A particle in a floor plan of 14 rectangles

A B C · ·
D · E F G
H · I J K
L M N · ·

The columns are 1, 2, 4, 2 and 2 wide, and the rows, from the top, 1, 2, 2 and 1 high. Bound the lowest eigenvalue λ of the continuum −∇² in the lettered region, with ψ = 0 on its walls. Then bound the probabilities of some well-occupied rectangles.

Bounds, including those on probabilities, are rounded outwards (lower ones down, upper ones up). Gaps and the probabilities' ranges come from the printed bounds.

Enlarging the region lowers λ, so the enclosing 11×6 box gives λ ≥ π²(1/121 + 1/36) ≥ 0.3557. Rounding it into a disc of the same area 50 also lowers it (Faber–Krahn), so λ ≥ 2.4048²π/50 ≥ 0.3633. Along a wall-to-wall chord of length ℓ, the kinetic energy is at least π²/ℓ² per unit probability. Summed over the axis-parallel chords through a point, 1/ℓ² is 1/64 + 1/36 = 25/576 in E and I; 1/49 + 1/36 = 85/1764 in A, C, L and N; 1/64 + 1/16 = 5/64 in F, G, J and K; 1/49 + 1 = 50/49 in B and M; 1/36 + 1 = 37/36 in D and H. So λ ≥ 25π²/576 ≥ 0.4283.

The inscribed 8×4 rectangle EFGIJK gives λ ≤ 5π²/64 ≤ 0.7711. A better trial state mixes the normalized ground states of two rectangles, each extended by zero: u₁ on EFGIJK (8×4, level 0.7711) and u₂ on CEIN (4×6, level 0.8911). Where they overlap, (∫uᵢuⱼ, ∫∇uᵢ·∇uⱼ) is (0.561, 0.241) for u₁u₂. These are rounded to the safe side, and ψ = 10u₁ + 7u₂ has ∫ψ² ≥ 227.54 and ∫|∇ψ|² ≤ 154.5139, so λ ≤ 0.6791.

Hersch's method gives each shared edge its own number p, and adds p∫ψ² over that edge to the energy on one side and −p∫ψ² on the other, which changes nothing in total. Each rectangle then separates into intervals with these Robin coefficients at their ends (∞ at walls), and λ is at least the lowest rectangle's level. The table gives each interval's two coefficients and its ground state, with rounded constants and coordinates measured within the rectangle, and adds up the exact levels, each rounded down.

rectangle | x ends: ground state | y ends: ground state | level ≥
A | (∞, −2.38): sinh(2.34x) | (3.05, ∞): sin(2.46(1−y)) | −5.457 + 6.063 = 0.606
B | (2.38, −3.05): cosh(3.05x + 1.0) | (∞, ∞): sin(πy) | −9.303 + 9.869 = 0.566
C | (3.05, ∞): sin(0.727(4−x)) | (−0.98, ∞): sin(0.244(1−y)) | 0.528 + 0.059 = 0.587
D | (∞, ∞): sin(πx) | (0, −3.05): cosh(3.05y) | 9.869 − 9.303 = 0.566
E | (∞, 0.31): sin(0.526x) | (0, 0.98): cos(0.535y) | 0.276 + 0.286 = 0.562
F | (−0.31, 0.53): sinh(0.218(2−x) + 0.44) | (0, ∞): cos(πy/4) | −0.048 + 0.616 = 0.568
G | (−0.53, ∞): sinh(0.213(2−x)) | (0, ∞): cos(πy/4) | −0.046 + 0.616 = 0.570
H | (∞, ∞): sin(πx) | (−3.05, 0): cosh(3.05(2−y)) | 9.869 − 9.303 = 0.566
I | (∞, 0.31): sin(0.526x) | (0.98, 0): cos(0.535(2−y)) | 0.276 + 0.286 = 0.562
J | (−0.31, 0.53): sinh(0.218(2−x) + 0.44) | (∞, 0): sin(πy/4) | −0.048 + 0.616 = 0.568
K | (−0.53, ∞): sinh(0.213(2−x)) | (∞, 0): sin(πy/4) | −0.046 + 0.616 = 0.570
L | (∞, −2.38): sinh(2.34x) | (∞, 3.05): sin(2.46y) | −5.457 + 6.063 = 0.606
M | (2.38, −3.05): cosh(3.05x + 1.0) | (∞, ∞): sin(πy) | −9.303 + 9.869 = 0.566
N | (3.05, ∞): sin(0.727(4−x)) | (∞, −0.98): sin(0.244y) | 0.528 + 0.059 = 0.587

Hence λ ≥ 0.562, set by E and I. Subdividing tightens this. Each row below uses the optimal p on its grid for the lower bound, and Rayleigh–Ritz with piecewise biquadratic functions for the upper one. Graded parts grow as 1:3:5:… from both ends.

parts per side | numbers p | functions | lower | upper | gap/upper | time
1 | 16 | 32 | 0.565 | 0.616 | 8.3% | 8 ms
2 equal | 88 | 176 | 0.577 | 0.604 | 4.5% | 20 ms
4 equal | 400 | 800 | 0.586 | 0.601 | 2.5% | 30 ms
8 equal | 1696 | 3392 | 0.5926 | 0.5989 | 1.1% | 0.3 s
8 graded | 1696 | 3392 | 0.5954 | 0.5982 | 0.47% | 0.1 s
16 graded | 6976 | 13952 | 0.59726 | 0.59807 | 0.14% | 0.9 s

The certificate's 0.562 closes 79% of the gap between the chords' 0.4283 and the upper bound 0.59807.

Add a potential ±v where the ground state has probability P. As a trial state it gives λ(±v) ≤ λ ± vP, so with λ ≤ 0.59807, Hersch's lower bounds on λ(+v) and λ(−v) confine P.

place | v | λ(+v) ≥ | λ(−v) ≥ | proved range of P | best trial state
E | 0.1 | 0.63101 | 0.55900 | 32.9% to 39.1% | 36.0%
F | 0.1 | 0.60711 | 0.58515 | 9.0% to 13.0% | 10.9%